Delsarte–Yudin bounds for 64 axes on ℝP¹⁵ with the inverse-cube repulsion 1/r³

N = 64 undirected axes in ℝ¹⁶ act as classical particles. Two at an angle θ have the distance r = sin θ. The energy E sums 1/r³ over all 2016 pairs, and E₀ is its minimum.

Bounds are rounded outwards (lower ones down, upper ones up). Gaps come from the printed bounds.

With t = cos²θ, a pair has f(t) = 1/(1 − t)^(3/2). The zonal polynomials of ℝP¹⁵ are P₁ = (16t − 1)/15, P₂ = (120t² − 36t + 1)/85, P₃ = (704t³ − 440t² + 60t − 1)/323, P₄ = (18304t⁴ − 18304t³ + 5280t² − 440t + 5)/4845, … By the addition theorem, each structure factor S_k = 1 + (1/32) Σ_pairs P_k(t) is a sum of squares. For h = Σ c_k P_k,
E = 2048 c₀ − 32 h(1) + Σ_pairs (f − h) + 32 Σ_(k≥1) c_k S_k,
so E₀ ≥ 2048 c₀ − 32 h(1) if h ≤ f and c₁, c₂, … ≥ 0.

Where should h touch f? The uniform moments are ⟨t^j⟩ = 1/16, 1/96, … If S₁ to S_m vanished, a particle's 63 partners would have Σ t^j = 64⟨t^j⟩ − 1 = 3, −1/3, … up to j = m. Rule m, the Gauss or Radau quadrature for these sums, puts w partners at each root t of a polynomial. As f's derivatives are nonnegative, its Hermite interpolant there is an h ≤ f. Each has c_k ≥ 0, and proves E₀ ≥ 32 Σ w f. The last column is the rule's own 1 + Σ w P_(m+1)(t), which no real configuration can make negative. All entries are calculated from the unrounded t and w.
m | polynomial | t (w) | f(t) | lower bound | S_(m+1)
1 | 21t − 1 | 1/21 (63) | 1.076 | 2169.07 | 0.67
At m = 2, the rule has a root outside (0, 1). Rule 1 has S₃ = 1.2, S₄ = 0.92, S₅ = 1.0, S₆ = 0.99, S₇ = 1.0, and nothing negative up to k = 12, so by duality those degrees add nothing.

The tangent at t = 0.05 is, to 5 decimals,
h = 1.07998 + 1.70523(t − 0.05)
= 0.99472 + 1.70523t
= 1.10129 + 1.59865 P₁.
Here f − h = (t − 0.05)² f⁽²⁾(ξ)/2 ≥ 0, h(1) = 2.69994 and E₀ ≥ 2169.0.

The best of 1000 numerical descents has, numerically, 64 inequivalent sites, with t from 5×10⁻⁷ to 0.108. Its verified energy gives 2169.07 ≤ E₀ ≤ 2170.91. Random positions average 2263.34, so the correlation energy (the amount that the upper bound saves) is 92.43. Relative to the correlation energy, the gap is 2.0% at degree 1.

Of the remaining gap of 1.84, Σ (f − h) supplies 98.3% (all shares are uncertified, and from unrounded values). Here the trial's pairs are assigned to the relaxed optimum's nearest shell in t:
r | partners, relaxed | partners, trial | share of gap
0.976 | 63.0 | 63 | 98.3%
The S_k supply 1.7%. Forbidding P_k at degree 1 adds the last column to the relative gap. A 0 means zero within the solvers' tolerance.
k | c_k | relaxed S_k | trial S_k | share of gap | loss
1 | 1.59 | 0 | 0.00061 | 1.7% | 166%

No slack term can exceed the gap, so a ground state has every r ≥ 0.63 (by interval bounds on the last f − h; the trial's least is 0.944) and S₁ ≤ 1.84/(32c₁) ≤ 0.037.